Building the Kantorovich potential of three atoms on 7 sites of a square lattice

A finite lattice model has three atoms, at most one per site. The sites are A (2,0), B (1,1), C (2,1), D (3,1), E (0,2), F (1,2), G (0,3):

      A
    B C D
  E F
  G

The soft-core pair energy 100/(1 + r⁶/8) is rounded to w = 89, 50, 11, 6, 2, 1, 0 at squared distances r² = 1, 2, 4, 5, 8, 10, 13. The mean occupations are ρ = A 0.6, B 0.2, C 0.2, D 0.6, E 0.6, F 0.4, G 0.4. A plan is a mixture of configurations (lists of occupied sites) with these means, and V is the least mean repulsion of any plan. No quantum state with these occupations has less.

The pair energies are
   B  C  D  E  F  G
A 50 89 50  2  6  0
B    89 11 50 89  6
C       89  6 50  2
D           1  6  0
E             89 89
F                50

Given any potential u on the sites, call a configuration's repulsion minus its sum of u its net energy. If c is the lowest of the 35 net energies, averaging gives V ≥ c + Σ u_i ρ_i. Start from the potential of ρ less the one unit of charge nearest the site (its own first), rounded: u = A 34, B 59, C 78, D 25, E 49, F 55, G 22. The lowest is BDG, with c = 17 − 59 − 25 − 22 = −89, so V ≥ −89 + 123 = 34.

If every lowest configuration has at most k atoms in a set S, but ρ(S) > k, raising u on S by δ gains δ(ρ(S) − k), until a fuller configuration ties. Each step scans many sets for an S with a large gain. It lists the configurations that are lowest, then one that ties with them soonest and its present net energy.
1. S = ADEF has ρ = 2.2 but gets 1 from BDG. ADE has 3 there, at 53 − 34 − 25 − 49 = −55, so δ = 34/2 = 17. Now u = (51, 59, 78, 42, 66, 72, 22), c = −106, V ≥ 54.4.
2. S = EFG has ρ = 1.4 but gets 1 from ADE, BDG. AEF has 2 there, at 97 − 51 − 66 − 72 = −92, so δ = 14. Now u = (51, 59, 78, 42, 80, 86, 36), c = −120, V ≥ 60.
3. S = C has ρ = 0.2 but gets none from ADE, AEF, BDG. ACE has 1 there, at 97 − 51 − 78 − 80 = −112, so δ = 8. Now u = (51, 59, 86, 42, 80, 86, 36), c = −120, V ≥ 61.6.
4. S = CDEFG has ρ = 2.2 but gets 2 from ACE, ADE, AEF, BDG. CDE has 3 there, at 96 − 86 − 42 − 80 = −112, so δ = 8. Now u = (51, 59, 94, 50, 88, 94, 44), c = −136, V ≥ 63.2.
5. S = ACDFG has ρ = 2.2 but gets 2 from ACE, ADE, AEF, BDG, CDE, DEF. ADF has 3 there, at 62 − 51 − 50 − 94 = −133, so δ = 3. Now u = (54, 59, 97, 53, 88, 97, 47), c = −142, V ≥ 63.8.

The lowest configurations can now be mixed into ρ, and such a plan attains the bound:
probability | configuration | repulsion | sum of u
0.2 | ADE | 50 + 2 + 1 = 53 | 195
0.2 | AEF | 2 + 6 + 89 = 97 | 239
0.2 | AFG | 6 + 0 + 50 = 56 | 198
0.2 | BDG | 11 + 6 + 0 = 17 | 159
0.2 | CDE | 89 + 6 + 1 = 96 | 238
Hence V = 0.2·53 + 0.2·97 + 0.2·56 + 0.2·17 + 0.2·96 = 63.8, which is 59.6 below the mean field, Σ_{i<j} w_ij ρ_i ρ_j = 123.4. Relative to that 59.6, the gap was 50% initially, 16% after step 1, 3.7% after step 3 and 1.0% after step 4.